NO¹³⁺ at a bond length of 0.14: a two-sided bound from Temple's inequality, with a James–Coolidge function

Electrons 1 and 2 move around two fixed nuclei on the z axis: A, of charge 8, at z = −0.07, and B, of charge 7, at z = 0.07. Electron 1's distances from them are a₁ and b₁, electron 2's are a₂ and b₂, u is the distance between the electrons, and ∇ acts on the coordinates of both. E is the ground-state energy. In atomic units, without the constant Coulomb energy between A and B,
  H = −∇²/2 + V, with V = −8/a₁ − 8/a₂ − 7/b₁ − 7/b₂ + 1/u.
The task is to bound E from both sides, without a basis set. Proved bounds are rounded outwards at each step, starting from unrounded values, and the window comes from the printed bounds.

Use the prolate spheroidal coordinates λ₁ = (a₁ + b₁)/0.14 and μ₁ = (a₁ − b₁)/0.14, let p₁ = λ₁² − μ₁², and likewise for electron 2, so that V = 1/u − 1500λ₁/(7p₁) − 1500λ₂/(7p₂) + 100μ₁/(7p₁) + 100μ₂/(7p₂). The ground state is unique and positive, so it is a function of λ₁, μ₁, λ₂, μ₂ and u that is symmetric in 1 and 2. With Δ = ∇²,
  |∇λ₁|² = 10000(λ₁² − 1)/(49p₁), |∇μ₁|² = 10000(1 − μ₁²)/(49p₁), |∇u|² = 2, Δλ₁ = 20000λ₁/(49p₁), Δμ₁ = −20000μ₁/(49p₁), Δu = 4/u,
  ∇λ₁·∇u = (λ₁(p₁ − λ₂² − μ₂² + 10000u²/49) + 2λ₂μ₁μ₂)/(2up₁),
  ∇μ₁·∇u = −(μ₁(−p₁ − λ₂² − μ₂² + 10000u²/49) + 2λ₁λ₂μ₂)/(2up₁),
and likewise with 1 and 2 exchanged. The other products of gradients are 0.

Let E₁ be the next level among states of this form. On these states (H − E)(H − E₁) ≥ 0, as no level lies between. For a trial state with mean ⟨H⟩ < E₁ and variance σ² = ⟨H²⟩ − ⟨H⟩², that gives
  ⟨H⟩ − σ²/(E₁ − ⟨H⟩) ≤ E ≤ ⟨H⟩ (Temple's inequality).
E₁ may be replaced by a proved lower bound that is still above ⟨H⟩, but not by a variational estimate, which is too high. So first bound E₁ from below.

Leaving out the repulsion can only lower each level, and leaves sums of two orbital energies. The two orbitals have opposite angular momenta about the axis, and a larger angular momentum costs more. The lowest such state of this form is 1σ², and every other is at least as high as 1σ2σ or 1π².

To bound the orbital energies from below, let T = (k² − ∇²)/2 for one electron, and let −U be its attraction to the nuclei. By the Birman–Schwinger principle, it has as many levels below −k²/2 as kT⁻¹U has eigenvalues above k. For one nucleus of charge Z, that operator's eigenvalues are Z/n, and its eigenfunctions are the Sturmians of shell n, which are hydrogen-like orbitals that all have the exponent k. Keep the shells n ≤ N on each nucleus, and raise its other eigenvalues to Z/(N + 1). The result is the constant 15/(N + 1) plus an operator of finite rank, whose eigenvalues come from the Sturmians' overlaps, such as (1 + kR) exp(−kR) for two 1s Sturmians a distance R apart. Solving for k, separately for each parity in x and y, gives these lower bounds:
  orbital | N = 1 | N = 2 | N = 3
  1σ | −84.38 | −81.67 | −81.03
  2σ | −38.74 | −33.41 | −32.57
  1π | −28.14 | −26.77 | −26.62
Those for N = 3 were verified in interval arithmetic. They give −113.60 for 1σ2σ and −53.24 for 1π², which proves E₁ ≥ −113.6.

Now take ψ = P exp(−S), with P a polynomial and S = α(λ₁ + λ₂) + β(μ₁ + μ₂). Then
  Hψ = (WP + ∇S·∇P − ΔP/2) exp(−S), with W = V + ΔS/2 − |∇S|²/2.
If every term of P has a factor 1 + u/2 or u², the pole 1/u cancels. The variance is the mean square of Hψ/ψ − ⟨H⟩, the deviation of the local energy. The tables of regions show where that is large, but do not steer the search. Each round screens the unused terms in a fixed list of 46, with rough integrals and exponents. It shortlists the three that look best and, at random, up to three that look poorer, optimizes these more accurately, and keeps whichever gives the least σ². From round 4 on, it also keeps the runner-up, not counting near-ties, if that cuts σ² by a further 12% or so. For each state that is kept, P is optimized again after S is rounded. These rounds are only computed, and the last state is then treated rigorously.

Start with S = 0.85(λ₁ + λ₂) + 0.11(μ₁ + μ₂) and P = 1 + u/2.
Then ⟨H⟩ ≈ −153.7 and σ² ≈ 430. Temple's correction is about 430/40 ≈ 11.

Round 1. Of five regions, which may overlap, these have the largest shares of the variance:
  region | probability | share of σ² | mean deviation there
  u < 0.1 | 12% | 26% | 3
  an electron within 0.03 of a nucleus | 5% | 51% | −40
  μ₁μ₂ < −0.4 | 10% | 21% | −18
With the parameters that minimize σ² for each shortlisted term:
  term | its coefficient | ⟨H⟩ | σ²
  (1 + u/2)(λ₁³ + λ₂³) | no gain (meaning under about 1%)
  (1 + u/2)(λ₁μ₂² + λ₂μ₁²) | 0.048 | −154.34 | 92.6
  (1 + u/2)(λ₁μ₁² + λ₂μ₂²) | 0.12 | −154.16 | 87.1
  (1 + u/2)(λ₁²λ₂ + λ₁λ₂²) | no gain
  (1 + u/2)(λ₁μ₁μ₂ + λ₂μ₁μ₂) | no gain
  (1 + u/2)(μ₁² + μ₂²) | 0.14 | −154.44 | 13.4
Keep (1 + u/2)(μ₁² + μ₂²). Rounded, S = 0.82(λ₁ + λ₂) + 0.075(μ₁ + μ₂) and P = (1 + u/2)(1 + 0.14(μ₁² + μ₂²)).
Then ⟨H⟩ ≈ −154.44 and σ² ≈ 13. Temple's correction is about 13/41 ≈ 0.32.

Round 2. Of five regions, which may overlap, these have the largest shares of the variance:
  region | probability | share of σ² | mean deviation there
  u < 0.1 | 11% | 27% | −3
  an electron over 0.2 from both nuclei | 27% | 34% | 2.5
  μ₁μ₂ > 0.4 | 10% | 19% | −2.3
With the parameters that minimize σ² for each shortlisted term:
  term | its coefficient | ⟨H⟩ | σ²
  u²(λ₁ + λ₂) | −0.092 | −154.49 | 8.64
  (1 + u/2)(λ₁μ₂² + λ₂μ₁²) | no gain
  u² | −0.79 | −154.49 | 6.77
  (1 + u/2)(λ₁² + λ₂²) | −0.0058 | −154.49 | 8.80
Keep u². Rounded, S = 0.81(λ₁ + λ₂) + 0.074(μ₁ + μ₂) and P = (1 + u/2)(1 + 0.14(μ₁² + μ₂²)) − 0.8u².
Then ⟨H⟩ ≈ −154.50 and σ² ≈ 6.8. Temple's correction is about 6.8/41 ≈ 0.17.

Round 3. Of five regions, which may overlap, these have the largest shares of the variance:
  region | probability | share of σ² | mean deviation there
  an electron within 0.03 of a nucleus | 5% | 28% | 1
  an electron over 0.2 from both nuclei | 26% | 31% | 1.5
  μ₁μ₂ > 0.4 | 11% | 24% | −0.2
With the parameters that minimize σ² for each shortlisted term:
  term | its coefficient | ⟨H⟩ | σ²
  (1 + u/2)(λ₁μ₂ + λ₂μ₁) | no gain
  (1 + u/2)(λ₁² + λ₂²) | −0.0034 | −154.51 | 5.43
  u²(λ₁μ₂ + λ₂μ₁) | no gain
  μ₁μ₂u² | −0.21 | −154.50 | 6.38
  (1 + u/2)(λ₁μ₁μ₂ + λ₂μ₁μ₂) | −0.0021 | −154.50 | 6.64
  (1 + u/2)(λ₁³ + λ₂³) | −0.00035 | −154.51 | 6.03
Keep (1 + u/2)(λ₁² + λ₂²). Rounded, S = 0.801(λ₁ + λ₂) + 0.075(μ₁ + μ₂) and P = (1 + u/2)(1 + 0.14(μ₁² + μ₂²) − 0.003(λ₁² + λ₂²)) − 0.6u².
Then ⟨H⟩ ≈ −154.51 and σ² ≈ 5.5. Temple's correction is about 5.5/41 ≈ 0.13.

Round 4. Of five regions, which may overlap, these have the largest shares of the variance:
  region | probability | share of σ² | mean deviation there
  u < 0.1 | 12% | 26% | −1.8
  an electron within 0.03 of a nucleus | 5% | 35% | 1
  an electron over 0.2 from both nuclei | 25% | 31% | 0.9
With the parameters that minimize σ² for each shortlisted term:
  term | its coefficient | ⟨H⟩ | σ²
  u²(μ₁² + μ₂²) | −0.14 | −154.51 | 4.78
  u³(μ₁ + μ₂) | no gain
Two more, within 2% of the best, are left out of the table.
Keep u²(μ₁² + μ₂²). Rounded, S = 0.798(λ₁ + λ₂) + 0.075(μ₁ + μ₂) and P = (1 + u/2)(1 + 0.14(μ₁² + μ₂²) − 0.0042(λ₁² + λ₂²)) − 0.5u² − 0.1u²(μ₁² + μ₂²).
Then ⟨H⟩ ≈ −154.51 and σ² ≈ 4.9. Temple's correction is about 4.9/41 ≈ 0.12.

Round 5. Of five regions, which may overlap, these have the largest shares of the variance:
  region | probability | share of σ² | mean deviation there
  u < 0.1 | 12% | 27% | −1.7
  an electron within 0.03 of a nucleus | 5% | 33% | within ±0.5
  an electron over 0.2 from both nuclei | 25% | 26% | 0.4
With the parameters that minimize σ² for each shortlisted term:
  term | its coefficient | ⟨H⟩ | σ²
  u³(λ₁ + λ₂) | 0.082 | −154.51 | 3.98
  u²(λ₁² + λ₂²) | 0.012 | −154.51 | 3.87
  (1 + u/2)(λ₁³ + λ₂³) | 0.00087 | −154.51 | 4.05
  u³ | 1.2 | −154.51 | 3.78
  u³(μ₁²μ₂ + μ₁μ₂²) | no gain
  (1 + u/2)(λ₁²λ₂ + λ₁λ₂²) | 0.00013 | −154.51 | 4.72
Keep u³. Rounded, S = 0.794(λ₁ + λ₂) + 0.074(μ₁ + μ₂) and P = (1 + u/2)(1 + 0.143(μ₁² + μ₂²) − 0.005(λ₁² + λ₂²)) − 0.9u² − 0.2u²(μ₁² + μ₂²) + u³.
Then ⟨H⟩ ≈ −154.51 and σ² ≈ 3.8. Temple's correction is about 3.8/41 ≈ 0.093.

Round 6. With the parameters that minimize σ² for each shortlisted term:
  term | its coefficient | ⟨H⟩ | σ²
  u²(λ₁λ₂μ₁ + λ₁λ₂μ₂) | no gain
  μ₁μ₂u² | −0.17 | −154.51 | 3.55
  (1 + u/2)(μ₁³ + μ₂³) | 0.0033 | −154.51 | 3.56
  μ₁μ₂u³ | −0.22 | −154.51 | 3.73
  (1 + u/2)(λ₁³ + λ₂³) | 0.00068 | −154.52 | 3.27
  (1 + u/2)(λ₁²μ₂ + λ₂²μ₁) | no gain
Keep (1 + u/2)(λ₁³ + λ₂³). Rounded, S = 0.785(λ₁ + λ₂) + 0.074(μ₁ + μ₂) and P = (1 + u/2)(1 + 0.14(μ₁² + μ₂²) − 0.01(λ₁² + λ₂²) + 0.0007(λ₁³ + λ₂³)) − 0.8u² − 0.2u²(μ₁² + μ₂²) + u³.
Then ⟨H⟩ ≈ −154.52 and σ² ≈ 3.3. Temple's correction is about 3.3/41 ≈ 0.080.

Round 7. Of five regions, which may overlap, these have the largest shares of the variance:
  region | probability | share of σ² | mean deviation there
  u < 0.1 | 12% | 23% | −0.6
  an electron within 0.03 of a nucleus | 5% | 44% | within ±0.5
  μ₁μ₂ < −0.4 | 11% | 29% | −1.0
With the parameters that minimize σ² for each shortlisted term:
  term | its coefficient | ⟨H⟩ | σ²
  (1 + u/2)(λ₁μ₂² + λ₂μ₁²) | −0.0052 | −154.52 | 2.90
  u²(λ₁λ₂μ₁ + λ₁λ₂μ₂) | no gain
  μ₁μ₂u² | −0.17 | −154.52 | 3.02
  u³(μ₁² + μ₂²) | no gain
  (1 + u/2)(λ₁ + λ₂) | 0.085 | −154.52 | 2.38
Keep (1 + u/2)(λ₁ + λ₂). Rounded, S = 0.838(λ₁ + λ₂) + 0.074(μ₁ + μ₂) and P = (1 + u/2)(1 + 0.17(μ₁² + μ₂²) − 0.019(λ₁² + λ₂²) + 0.0014(λ₁³ + λ₂³) + 0.086(λ₁ + λ₂)) − 1.1u² − 0.02u²(μ₁² + μ₂²) + 0.9u³.
Then ⟨H⟩ ≈ −154.52 and σ² ≈ 2.4. Temple's correction is about 2.4/41 ≈ 0.059.

Round 8. With the parameters that minimize σ² for each shortlisted term:
  term | its coefficient | ⟨H⟩ | σ²
  (1 + u/2)(λ₁μ₁μ₂ + λ₂μ₁μ₂) | −0.0020 | −154.52 | 2.30
  u²(λ₁λ₂μ₁ + λ₁λ₂μ₂) | no gain
  u²(λ₁² + λ₂²) | −0.018 | −154.52 | 2.18
  u²(λ₁²μ₁ + λ₂²μ₂) | no gain
  μ₁μ₂u² | −0.23 | −154.52 | 2.13
One more, within 2% of the best, is left out of the table.
Keep μ₁μ₂u². Rounded, S = 0.837(λ₁ + λ₂) + 0.075(μ₁ + μ₂) and P = (1 + u/2)(1 + 0.17(μ₁² + μ₂²) − 0.019(λ₁² + λ₂²) + 0.0014(λ₁³ + λ₂³) + 0.083(λ₁ + λ₂)) − u² − 0.07u²(μ₁² + μ₂²) + 0.7u³ − 0.2μ₁μ₂u².
Then ⟨H⟩ ≈ −154.52 and σ² ≈ 2.2. Temple's correction is about 2.2/41 ≈ 0.054.

Round 9. Of five regions, which may overlap, these have the largest shares of the variance:
  region | probability | share of σ² | mean deviation there
  u < 0.1 | 12% | 31% | −0.5
  an electron within 0.03 of a nucleus | 5% | 38% | 0.5
  μ₁μ₂ > 0.4 | 11% | 28% | −0.4
With the parameters that minimize σ² for each shortlisted term:
  term | its coefficient | ⟨H⟩ | σ²
  u⁴ | −2.0 | −154.52 | 2.01
  (1 + u/2)(μ₁³ + μ₂³) | 0.0042 | −154.52 | 1.91
  u³(λ₁μ₂ + λ₂μ₁) | no gain
  u²(λ₁μ₁μ₂ + λ₂μ₁μ₂) | 0.072 | −154.52 | 1.98
  u⁴(μ₁ + μ₂) | no gain
  u²(λ₁μ₁² + λ₂μ₂²) | no gain
Keep (1 + u/2)(μ₁³ + μ₂³). Rounded, S = 0.84(λ₁ + λ₂) + 0.08(μ₁ + μ₂) and P = (1 + u/2)(1 + 0.17(μ₁² + μ₂²) − 0.019(λ₁² + λ₂²) + 0.0014(λ₁³ + λ₂³) + 0.088(λ₁ + λ₂) + 0.005(μ₁³ + μ₂³)) − 1.1u² − 0.05u²(μ₁² + μ₂²) + 0.7u³ − 0.2μ₁μ₂u².
Then ⟨H⟩ ≈ −154.52 and σ² ≈ 2.0. Temple's correction is about 2.0/41 ≈ 0.049.

Round 10. With the parameters that minimize σ² for each shortlisted term:
  term | its coefficient | ⟨H⟩ | σ²
  (1 + u/2)(μ₁²μ₂ + μ₁μ₂²) | no gain
  u²(λ₁μ₁μ₂ + λ₂μ₁μ₂) | 0.071 | −154.52 | 1.77
  u²(λ₁μ₁² + λ₂μ₂²) | −0.023 | −154.52 | 1.89
Two more, within 2% of the best, are left out of the table.
Keep u²(λ₁μ₁μ₂ + λ₂μ₁μ₂). Rounded, S = 0.83(λ₁ + λ₂) + 0.08(μ₁ + μ₂) and P = (1 + u/2)(1 + 0.165(μ₁² + μ₂²) − 0.018(λ₁² + λ₂²) + 0.0013(λ₁³ + λ₂³) + 0.071(λ₁ + λ₂) + 0.004(μ₁³ + μ₂³)) − 1.1u² − 0.09u²(μ₁² + μ₂²) + u³ − 0.6μ₁μ₂u² + 0.07u²(λ₁μ₁μ₂ + λ₂μ₁μ₂).
Then ⟨H⟩ ≈ −154.52 and σ² ≈ 1.8. Temple's correction is about 1.8/41 ≈ 0.044.
One more round still finds a gain, but only 10 rounds were planned, so stop here.

For the last state kept, Neumann's expansion of 1/u reduces the integrals to one dimension, where they were enclosed in interval arithmetic. One term of (Hψ)² has a factor 1/u², which that expansion can't treat. It is the square of a vector's component along the line between the electrons, and where they are close it was bounded by the whole vector's square, which adds a little to the variance. The result is ⟨H⟩ ≈ −154.51916 and σ² ≤ 1.83. Temple's correction is at most 1.83/40.9 ≤ 0.0448, which proves −154.5640 ≤ E ≤ −154.5191, a window of 0.045.